Second-order bounds on the double occupancy of H in HMgBr

HMgBr is linear, in the order H–Mg–Br along z. It has Mg–H = 1.68 Å and Mg–Br = 2.36 Å. Ĥ is the Coulomb Hamiltonian of 10 electrons (38 more are frozen) in 9 orbitals: 10σ² 11σ² 12σ² 5π⁴ of Hartree–Fock (RHF) in cc-pVDZ, and the 4 virtual combinations closest to the ANO-RCC-MB space. Its rounded integrals define a finite-basis problem, not the continuum one. Energies are in Eh, with totals counted from E(RHF) = −2772.645 Eh. The Fock levels are 10σ −0.965 (88% on Br), 11σ −0.457 (67% on Br), 12σ −0.407 (46% on H), 5π −0.401 (96% on Br), 6π 0.078 (96% on Mg), 13σ 0.117 (74% on Mg) and 14σ 0.417 (63% on Mg). Percentages are uncertified weights of orbitals on atoms and, below, of vectors in excitations i → a of the RHF determinant (only the largest are listed).

ψ is the lowest of 1436 ¹A₁ states (in C₂v), and A is the double occupancy of H, n↑n↓ in its atomic 1s orbital. Operators are projected on these states. Atomic orbitals are the valence ANO-RCC-MB functions, projected on the active orbitals and Löwdin-orthogonalized. Enclose ⟨A⟩ in ψ with a width quadratic in the error of the trial states φ: the normalized Møller–Plesset wavefunctions through a given order. A sharp floor under the second level may be used. Bounds are rounded outwards. Widths are taken from the printed bounds; other table entries, intermediate steps and diagnostics use unrounded values.

As exceptions, shares of the width and ratios quoted in the text come from the printed numbers. The bound s on the sine of φ's angle to ψ is rounded up.

On the ¹A₁ states, verified factorizations give A₋ = 0 ≤ A ≤ A₊ = 1. The second ¹A₁ level (89% 5π → 6π), rounded down, is β = 0.237. A verified Cholesky factorization of Ĥ − β plus a rank-one term proves that only ψ lies below it (this step needs the whole matrix, and is not timed below). Let E and a be the means in φ, r = (Ĥ − E)φ, σ = ‖r‖ and f = (A − a)φ. By Temple and Eckart, the sine of φ's angle to ψ is at most s = σ/√(σ² + (β − E)²).

For x ⊥ φ, subtracting [Ĥ, |x⟩⟨φ| − |φ⟩⟨x|] from A leaves ⟨A⟩ unchanged since ψ is an eigenstate (the hypervirial theorem). In φ, the mean becomes a′ = a − 2⟨r, x⟩ and the spread ρ = ‖f − Kx‖, where K is Ĥ − E projected off φ. Splitting ψ along and across φ then puts ⟨A⟩ between a′ ∓ 2sρ + s²(A∓ − a′ ∓ 2σ‖x‖), and solving Kx ≈ f removes the term linear in s.

Order 3 has E = −0.0226 and σ = 0.01307, so s = 0.01307/√(0.01307² + 0.2596²) ≈ 0.0503. It has a = 0.28468, ‖f‖ = 0.4513 and ⟨r, f⟩ = 0.00213. On f, K has mean 0.65085 and root mean square 0.69073, so the best multiple is x = (0.65085/0.69073²) f = 1.36 f, with ρ = 0.4513×√(1 − (0.65085/0.69073)²) ≈ 0.151. With x minimizing ρ among m vectors f, Kf, …:
m | ms | ρ | ‖x‖ | a′ | 2sρ | lower | upper
0 | – | 0.451 | 0 | 0.28468 | 0.0454 | 0.238 | 0.332
1 | 7 | 0.151 | 0.616 | 0.27887 | 0.0152 | 0.262 | 0.296
2 | 20 | 0.0750 | 0.751 | 0.27819 | 0.00754 | 0.269 | 0.288
4 | 35 | 0.0429 | 0.809 | 0.27775 | 0.00431 | 0.272 | 0.284
8 | 54 | 0.00902 | 0.854 | 0.27716 | 0.000906 | 0.2754 | 0.2800
16 | 77 | 0.000596 | 0.857 | 0.27699 | 6.00×10⁻⁵ | 0.2761 | 0.2790
32 | 120 | 1.01×10⁻⁶ | 0.857 | 0.27699 | 1.02×10⁻⁷ | 0.2762 | 0.2789

At m = 16 the bounds are 0.27699 − 6.00×10⁻⁵ − 0.00253×(0.277 + 0.022) and 0.27699 + 6.00×10⁻⁵ + 0.00253×(0.723 + 0.022). The two terms in ρ are then 4.1% of the width, against 97% at m = 0. The last x is 40% 12σ → 13σ, 27% 12σ → 14σ and 8.1% 11σ → 13σ, and its largest contributions to a′ − a are −0.0016 (12σ² → 13σ 14σ), −0.0014 (12σ → 13σ) and −0.0011 (12σ² → 13σ²).

Diagonalization gives 0.27693, from which these errors are counted. Each row uses the first m within 15% of its best width, and the last column divides its width by 0.0735, the distance from RHF's 0.3504 to the uncertified true 0.2769 (A₋ or A₊ marks a bound no better than that):
φ | dimension | σ | s | error of a | of the last a′ | width at m = 0 | m used | lower | upper | relative width
RHF | 1 | 0.142 | 0.515 | 0.073 | −0.0011 | 1.0 | 8 | 0.12 | 0.55 | 5.9
order 1 | 78 | 0.0547 | 0.209 | 0.036 | −1.2×10⁻⁵ | 0.44 | 8 | 0.257 | 0.318 | 0.83
order 2 | 751 | 0.0247 | 0.0950 | 0.017 | 0.00010 | 0.19 | 16 | 0.274 | 0.285 | 0.15
order 3 | 1380 | 0.0131 | 0.0503 | 0.0077 | 5.2×10⁻⁵ | 0.094 | 16 | 0.2761 | 0.2790 | 0.039
order 4 | 1436 | 0.00825 | 0.0318 | 0.0036 | 2.0×10⁻⁵ | 0.059 | 16 | 0.2766 | 0.2778 | 0.016
order 6 | 1436 | 0.00550 | 0.0212 | 0.00079 | 2.2×10⁻⁶ | 0.040 | 16 | 0.27678 | 0.27730 | 0.0071
order 8 | 1436 | 0.00546 | 0.0211 | 0.00019 | −1.1×10⁻⁷ | 0.039 | 16 | 0.27678 | 0.27729 | 0.0069

From order 1 to order 8, s falls 9.9-fold, the plain width 11-fold and the corrected one 120-fold. The RHF value, 0.350369, is first excluded by order 1, and order 8 proves that correlation in this space lowers ⟨A⟩ by 0.07307 to 0.07359.

Changing Mg–Br from 2.36 Å, with new orbitals, order 8 gives:
Mg–Br | RHF | range | s | m | ρ | a′ | lower | upper
2.10 Å | 0.355 | [0, 1] | 0.0078 | 32 | 4.4×10⁻⁷ | 0.282829 | 0.282811 | 0.282872
2.80 Å | 0.343 | [0, 1] | 0.11 | 16 | 0.0012 | 0.268 | 0.264 | 0.278
3.20 Å | 0.338 | [0, 1] | 0.38 | 16 | 0.0023 | 0.26 | 0.20 | 0.39
3.80 Å | 0.331 | [0, 1] | 0.91 | 4 | 0.085 | 0.3 | A₋ | A₊